The best order of 7 unequal ions in a linear harmonic trap

7 classical particles move on the x axis: 4 of kind A (charge q = 1, trap energy 0.5x²), 2 of kind B (charge q = 3, trap energy 1.5x²) and 1 of kind C (charge q = 9, trap energy 4.5x²). A pair at distance r adds qq′/r. Find the order in the ground state, and enclose its energy E₀.

Bounds, including the cost of other orders, are rounded outwards (lower ones down, upper ones up), and the closest rival's energy down and its slack up. Percentages come from the printed bounds.

Clusters first. Write each trap energy as kx²/2. The k total 19, so Lagrange's identity bounds the trap energy below by Σ_pairs kk′r²/38, and each pair can be minimized alone.
pair | number | energy | best r | minimum
AA | 6 | (1/38)r² + 1/r | 2.668 | 0.5621
AB | 8 | (3/38)r² + 3/r | 2.668 | 1.6864
AC | 4 | (9/38)r² + 9/r | 2.668 | 5.0592
BB | 1 | (9/38)r² + 9/r | 2.668 | 5.0592
BC | 2 | (27/38)r² + 27/r | 2.668 | 15.1776
So E₀ ≥ 72.51. The sum of a triple's three such pair energies has the minimum (certified as below) AAA 1.882 (×4), ABA 4.218 (×12), ACA 11.018 (×6), ABB 9.133 (×4), ACB 22.849 (×8), BCB 37.963 (×1). Each pair lies in 5 triples, and dividing the total by 5 gives E₀ ≥ 76.30. The 35 clusters of 4, divided by 10, give 80.47. The 21 clusters of 5, divided by 10, give 83.67.

In a fixed order each pair energy is convex in x′ − x, so it lies above its tangent at trial positions, a constant force qq′/r². The particles then decouple. With G the net force on one from the others, minimizing kx²/2 − Gx gives E ≥ E_trial − Σ (kx − G)²/(2k) for that whole order. Take AABCBAA at −3.54, −2.77, −1.79, 0, 1.79, 2.77, 3.54. For each later particle, a row gives the distance, the pair energy and the force on that particle.
A₁ | 0.77, 1.2987, 1.687 | 1.75, 1.71429, 0.98 | 3.54, 2.54237, 0.718 | 5.33, 0.56285, 0.106 | 6.31, 0.15848, 0.025 | 7.08, 0.14124, 0.02
A₂ | 0.98, 3.06122, 3.124 | 2.77, 3.2491, 1.173 | 4.56, 0.65789, 0.144 | 5.54, 0.18051, 0.033 | 6.31, 0.15848, 0.025
B₃ | 1.79, 15.0838, 8.427 | 3.58, 2.51397, 0.702 | 4.56, 0.65789, 0.144 | 5.33, 0.56285, 0.106
C₄ | 1.79, 15.0838, 8.427 | 2.77, 3.2491, 1.173 | 3.54, 2.54237, 0.718
B₅ | 0.98, 3.06122, 3.124 | 1.75, 1.71429, 0.98
A₆ | 0.77, 1.2987, 1.687
particle | G | kx | slack
A₁ | −3.536 | −3.54 | 8.0×10⁻⁶
A₂ | −2.812 | −2.77 | 0.00088
B₃ | −5.275 | −5.37 | 0.0015
C₄ | 0 | 0 | 0
B₅ | 5.275 | 5.37 | 0.0015
A₆ | 2.812 | 2.77 | 0.00088
A₇ | 3.536 | 3.54 | 8.0×10⁻⁶
The rows' pair energies sum to 6.41793 + 7.3072 + 18.81851 + 20.87527 + 4.77551 + 1.2987, and the trap adds 29.81680. The minimum for AABCBAA is therefore in [89.3051, 89.3100].

trial for AABCBAA | lower | upper | gap/E₀
equal spacing 1.2 from −3.6, matched to the equilibrium | 24 | 98 | 83%
equilibrium rounded to 0.1 | 88.87 | 89.35 | 0.54%
equilibrium rounded to 0.01 | 89.3051 | 89.3100 | 0.0055%
equilibrium rounded to 0.001 | 89.309462 | 89.309480 | 2.0×10⁻⁵%
Measured from the final upper bound, the cluster bounds leave 19%, 15%, 9.9% and 6.3%.

The closest rival, AABCABA, taken at −3.54, −2.77, −1.79, −0.01, 1.38, 2.31, 3.45, has the unbalanced forces 0.002, −0.049, 0.008, 0.089, −0.026, −0.014, −0.001, so it can't go below its energy less its slack, 89.489 − 0.003 = 89.486. Certifying all 54 orders (up to reflection) at their equilibria, in interval arithmetic, took 0.09 s. The table has the lowest 14 and the highest two.
rank | order | spacings | E, at least
1 | AABCBAA | 0.77, 0.99, 1.79, 1.79, 0.99, 0.77 | 89.309477
2 | AABCABA | 0.77, 0.98, 1.78, 1.39, 0.93, 1.14 | 89.489
3 | ABACABA | 1.14, 0.93, 1.38, 1.38, 0.93, 1.14 | 89.670
4 | AAABCBA | 0.73, 0.63, 0.89, 1.73, 1.87, 1.17 | 89.694
5 | AABACBA | 0.76, 0.96, 0.88, 1.35, 1.86, 1.17 | 89.698
6 | AAACBBA | 0.76, 0.68, 1.46, 1.72, 1.23, 1.14 | 89.730
7 | ABAACBA | 1.12, 0.86, 0.57, 1.31, 1.86, 1.17 | 90.087
8 | AABCAAB | 0.77, 0.98, 1.78, 1.35, 0.60, 0.93 | 90.143
9 | AAABCAB | 0.73, 0.63, 0.89, 1.73, 1.44, 1.00 | 90.146
10 | AABBCAA | 0.75, 0.95, 1.17, 1.70, 1.59, 0.82 | 90.147
11 | AABACAB | 0.76, 0.96, 0.88, 1.34, 1.44, 1.00 | 90.152
12 | AAAACBB | 0.74, 0.63, 0.61, 1.37, 1.75, 1.32 | 90.166
13 | ABACAAB | 1.14, 0.93, 1.38, 1.35, 0.60, 0.93 | 90.32
14 | AAACBAB | 0.76, 0.68, 1.46, 1.70, 0.87, 0.93 | 90.34
53 | BAAAABC | 0.85, 0.52, 0.49, 0.49, 0.75, 1.66 | 95.30
54 | BBAAAAC | 1.24, 0.75, 0.48, 0.48, 0.50, 1.24 | 95.48
The first equilibrium's energy is at most 89.309478. So 89.309477 ≤ E₀ ≤ 89.309478, and the ground state is AABCBAA. Any inequivalent order costs at least 0.17 more, about 0.19% of E₀.